Is there a gap in a four-state chain with the moves 11 ↔ 12, 13 ↔ 32 and 21 ↔ 30?

Each site of an infinite chain has the states |0⟩, |1⟩, |2⟩, |3⟩, and H = Σhᵢ, where hᵢ acts on 2 consecutive sites as P₁ + P₂ + P₃ + 2P₄, with orthogonal projectors on
P₁: |11⟩ − 2|12⟩
P₂: 2|13⟩ − 3|32⟩
P₃: 2|21⟩ − 3|30⟩
P₄: the span of |03⟩, |10⟩, |23⟩
Bound Δ, the infimum of the positive spectrum over all finite defects and domain walls between zero-energy states.

All bounds are rounded outwards (lower ones down, upper ones up). The percentage width comes from the printed bounds, as does the percentage after “at least”, which is rounded down.

The moves conserve the count N(1) + N(2) + 2N(3). Up to period 3, the repeating patterns on which no term acts are 0, 2, 3, 02, 002 and 022.

Upper bounds. H maps a finite defect in such patterns only to other shapes and positions of it, and any positive level among these is at least Δ. A search of hundreds of defects for low levels gave these examples:
- …000 3 000… and …000 21 000… form a closed class, which stays in place. On it 13H = [[35,−6], [−6,30]]. Here the lowest level is 2.
- …000 1 333… and …000 32 333… form a closed class, which stays in place. On it 13H = [[4,−6], [−6,61]]. Here the lowest level is (65 − 3√377)/26 ≤ 0.2597.
- …333 1 333… and …333 2 333… form a closed class, which stays in place. On it 13H = [[4,−6], [−6,35]]. Here the lowest level is (39 − √1105)/26 ≤ 0.2215.
- …333 222… reaches more than 1000 shapes. Keeping 3, 10, 40, 200, 1000 of them, always adding the narrowest neighbour (widths up to 3, 4, 6, 7, 9), and minimizing ⟨H²⟩/⟨H⟩, which ignores zero modes, gives Δ ≤ 0.370, 0.261, 0.223, 0.217, 0.214.

On 3 sites, h₁+h₂ splits the strings on which it acts into connected classes. Those with the lowest nonzero levels are:
013 032 (and 3 more with this spectrum): [[4,−6], [−6,35]]/13, characteristic polynomial 13x² − 39x + 8, eigenvalues (39 − √1105)/26, (39 + √1105)/26
111 112 121 122 130 320: [[26,−26,−26,0,0,0], [−26,65,0,−26,0,0], [−26,0,72,0,−30,0], [0,−26,0,52,0,0], [0,0,−30,0,65,−30], [0,0,0,0,−30,45]]/65, eigenvalues 0, 0.298, 0.592, 1, 1.41, …
113 123 132 322: [[33,−26,−30,0], [−26,182,0,0], [−30,0,65,−30], [0,0,−30,45]]/65, characteristic polynomial 845x⁴ − 4225x³ + 6021x² − 2515x + 162, eigenvalues 0.0783, 0.580, 1.47, 2.87
131 321 330: [[4,−6,0], [−6,13,−6], [0,−6,9]]/13, eigenvalues 0, 7/13, 19/13
210 300: [[30,−6], [−6,9]]/13, characteristic polynomial 13x² − 39x + 18, eigenvalues (39 − 3√65)/26, (39 + 3√65)/26
211 212 301 302: [[33,−26,−30,0], [−26,72,0,−30], [−30,0,45,0], [0,−30,0,45]]/65, characteristic polynomial x(x − 1)(13x² − 26x + 9), eigenvalues 0, (13 − 2√13)/13, 1, (13 + 2√13)/13
213 232 303: [[8,−6,−6], [−6,35,0], [−6,0,35]]/13, characteristic polynomial (13x − 35)(13x² − 43x + 16), eigenvalues (43 − 3√113)/26, 35/13, (43 + 3√113)/26

Lower bounds. Let εₘ be the least nonzero level of m consecutive terms with open ends. Terms more than 1 apart commute, so their products are ≥ 0, and ‖h‖ ≤ 2. Squaring the block and adding its translates, as Knabe did, then gives Δ ≥ (mεₘ − 2)/(m − 1), which no length below makes positive. More flexibly, a semidefinite program makes Σᵢⱼhᵢhⱼ/(m − |i − j|) − γΣhᵢ/m + Y⊗1 − 1⊗Y ≥ 0 on the block, where Y acts on the excited states of m − 1 terms, within each class of strings that they connect. Over all translates Y cancels and only distant products are missing, so H² ≥ γH and Δ ≥ γ.
m | largest matrix | εₘ ≥ | in the class of | unknowns in Y | γ | seconds
2 | 6 | 0.0782 | 113 | 6 | fails (≈ −0.79) | 0.02
3 | 16 | 0.00814 | 1111 | 75 | fails (≈ −0.14) | 0.09
4 | 42 | 0.00814 | 31111 | 630 | 0.0574 | 1
5 | 110 | 0.00814 | 331111 | 4588 | 0.0916 | 21

What mattered at m = 4. Each version of that inequality is limited by a worst block state (uncertified), whose products at distance 0, 1, … add up to about the best γ, in units of its energy. With Y = 0 it has ≈0, 23, 59, 18% of its energy on successive terms (averaged over degenerate states), whereas Y forces equal shares.
version | % of its energy in the leading parts of h | products by distance | γ
Y = 0 | P₂: 54, P₄: 23, P₃: 18, P₁: 5 | 1.232, −1.621, ≈0, ≈0 | none
no products beyond distance 1 | P₄: 32, P₁: 29, P₃: 21, P₂: 18 | 1.319, −1.582 | none
full | P₄: 32, P₃: 31, P₁: 28, P₂: 9 | 1.3214, −1.4398, 0.1628, 0.0132 | 0.0574

So 0.0916 ≤ Δ ≤ 0.214, a width of 57% of the upper bound. The level ε₅ ≤ 0.00815, with ≈0, ≈0, 33, 41, 26% of its energy on successive terms, lies at least 91% below Δ: the ends put it inside the bulk gap.